Heat-bath dynamics of the paths of a 3-state Markov chain

A doubly infinite sequence of the letters a, b, c is a stationary Markov chain, whose transition matrix is [[3,3,0], [1,2,3], [1,4,1]]/6. At rate 1 each site is redrawn given all the others. Bound the generator's gap Δ in equilibrium.

All bounds are rounded outwards (lower ones down, upper ones up). The percentage width comes from the printed bounds.

Minus the generator is H = Σhᵢ, with projectors hᵢ = 1 − (conditional average over site i). In each context, with a dot for that site, the odds of a:b:c are
3:1:0 in a·a
3:2:0 in a·b
3:2:3 in b·a
3:4:12 in b·b
0:2:1 in b·c
3:4:1 in c·a
3:8:4 in c·b
0:12:1 in c·c
Elsewhere its value is forced.
The moves connect all fillings of 2 or more sites, so only constants are invariant.

Path coupling gives Δ ≥ κ if a one-site difference between two copies always heals faster, by κ, than it spreads. The same update rule extends to forbidden configurations, so the copies may pass through those. The difference heals at rate 1, and spreads at the total variation by which it shifts a neighbour's law. When the site beyond is a, b, c, that is:
difference | left | right | worst total
a/b | 3/20, 39/152, 7/40 | 3/8, 12/19, 1/3 | 135/152
a/c | 3/4, 5/12, 11/26 | 3/8, 2/5, 1/13 | 23/20
b/c | 3/5, 26/57, 76/195 | 1/4, 104/285, 10/39 | 55/57
So κ = 1 − 23/20 = −3/20, which fails.

H² is H plus anticommutators, and only nearby ones can be negative. They obey {hᵢ,hⱼ} ≥ −c(hᵢ + hⱼ), with c the largest canonical correlation below 1 between the two sites, given the rest. The leading cases, one for each nonzero value:
context | joint weights | c²
a··a | [[9,3,0], [3,2,3], [0,0,0]] | 9/32
a··b | [[9,6,0], [3,4,12], [0,0,0]] | 423/950
a··c | [[0,3,0], [0,2,1], [0,0,0]] | 3²/(3·3·5·1) = 1/5
b··a | [[9,3,0], [6,4,6], [9,12,3]] | 3648x² − 785x + 36 = 0, x = 0.149
b··b | [[9,6,0], [6,8,24], [9,24,12]] | 324900x² − 95435x + 4608 = 0, x = 0.233
b··c | [[0,3,0], [0,4,2], [0,12,1]] | 0.129
c··a | [[9,3,0], [12,8,12], [3,4,1]] | 12480x² − 2347x + 72 = 0, x = 0.149
c··b | [[9,6,0], [12,16,48], [3,8,4]] | 0.231
c··c | [[0,9,0], [0,24,12], [0,12,1]] | 0.115
So c ≤ 0.668: H² ≥ (1 − 2c)H has coefficient −0.336 and fails.

The transfer matrix on a, b, c is [[3,3,0], [1,2,3], [1,4,1]]/6. From (3x + 1)(3x − 1)(x − 1) = 0 its top eigenvalue is 1, with left vector (8, 15, 9) and right (1, 1, 1). So P(aa) = 1/8, P(ab) = 1/8, P(ba) = 5/64, P(bb) = 5/32, P(bc) = 15/64, P(ca) = 3/64, P(cb) = 3/16, P(cc) = 3/64.

Upper bounds. A test function Σₓe^(ikx)uₓ gives Δ ≤ f/S, its Dirichlet form over its variance, per site. Below, [w] is 1 where the string w occurs and 0 elsewhere. For u = [a] at k = 0, f sums probability × rate × |change|² over one direction of each move that contributes: (c→a)a 3/64 × 3/8 × 1; a(b→a)a 1/48 × 3/4 × 1; a(b→a)b 1/24 × 3/5 × 1; b(b→a)a 5/192 × 3/8 × 1; b(b→a)b 5/96 × 3/19 × 1; b(c→a)b 5/32 × 3/19 × 1; c(b→a)a 1/32 × 3/8 × 1; c(b→a)b 1/16 × 1/5 × 1; c(c→a)b 1/32 × 1/5 × 1. S is the Fourier sum of the covariances at all distances. The best few distinct bounds from each length of string, with k the best multiple of π/2 or π/3 for each u:
u | mean | covariance at distance 0, 1, … | k | S | f | Δ ≤
[a] | 1/4 | 3/16, 1/16, 1/48 | 0 | 3/8 | 0.1313 | 0.351
[b] | 15/32 | 255/1024, −65/1024, 85/3072 | π | 465/1024 | 0.179 | 0.395
[a] − [c] | −1/32 | 543/1024, 127/1024, 181/3072 | 0 | 1929/2048 | 0.373 | 0.397
[b] − [c] | 3/16 | 183/256, −65/256, 61/768 | π | 375/256 | 0.5173 | 0.354
[aa] | 1/8 | 7/64, 3/64, 1/64 | 0 | 1/4 | 81/640 | 81/160
[bc] | 15/64 | 735/4096, −225/4096, 95/4096 | π | 1455/4096 | 0.1934 | 0.545
[aaa] | 1/16 | 15/256, 7/256, 3/256 | 0 | 19/128 | 131/1280 | 131/190
[bcb] | 5/32 | 135/1024, −25/1024, 85/3072 | π | 265/1024 | 0.131 | 0.507
Optimizing u on 2, 3, 4, 5, 6 sites (5, 13, 34, 89, 233 parameters, 0.3 s) gives Δ ≤ 0.338, 0.3281, 0.32754, 0.32745, 0.32743 at k = 0.

Lower bounds. Let εₘ be the least nonzero level of m consecutive terms with the worst fixed boundary. Terms more than 1 apart commute, so their products are ≥ 0, and ‖h‖ ≤ 1. Squaring the block and adding its translates, as Knabe did, then gives Δ ≥ (mεₘ − 1)/(m − 1). Gosset and Mozgunov's weights j(m + 1 − j) on the terms give (28/27)(ε₆ − 3/28) at m = 6. A semidefinite program also finds a γ for which H² − γH splits into positive m-term pieces and positive distant products, so Δ ≥ γ.
m | largest matrix | εₘ ≥ | that boundary | Knabe | Gosset–Mozgunov | unknowns in the program | γ | seconds
2 | 8 | 0.3327 | a…b | none | none | 16 | 0.242 | 0.03
3 | 21 | 0.3484 | a…c | 0.0226 | 0.0672 | 155 | 0.315 | 0.06
4 | 55 | 0.3278 | a…b | 0.103 | 0.152 | 1180 | 0.3250 | 0.7
5 | 144 | 0.3339 | a…c | 0.167 | 0.208 | 8394 | 0.32671 | 77
6 | 377 | 0.3258 | a…b | 0.190 | 0.226 | – | not run | 0.4

So 0.32671 ≤ Δ ≤ 0.32743, a width of 0.22% of the upper bound.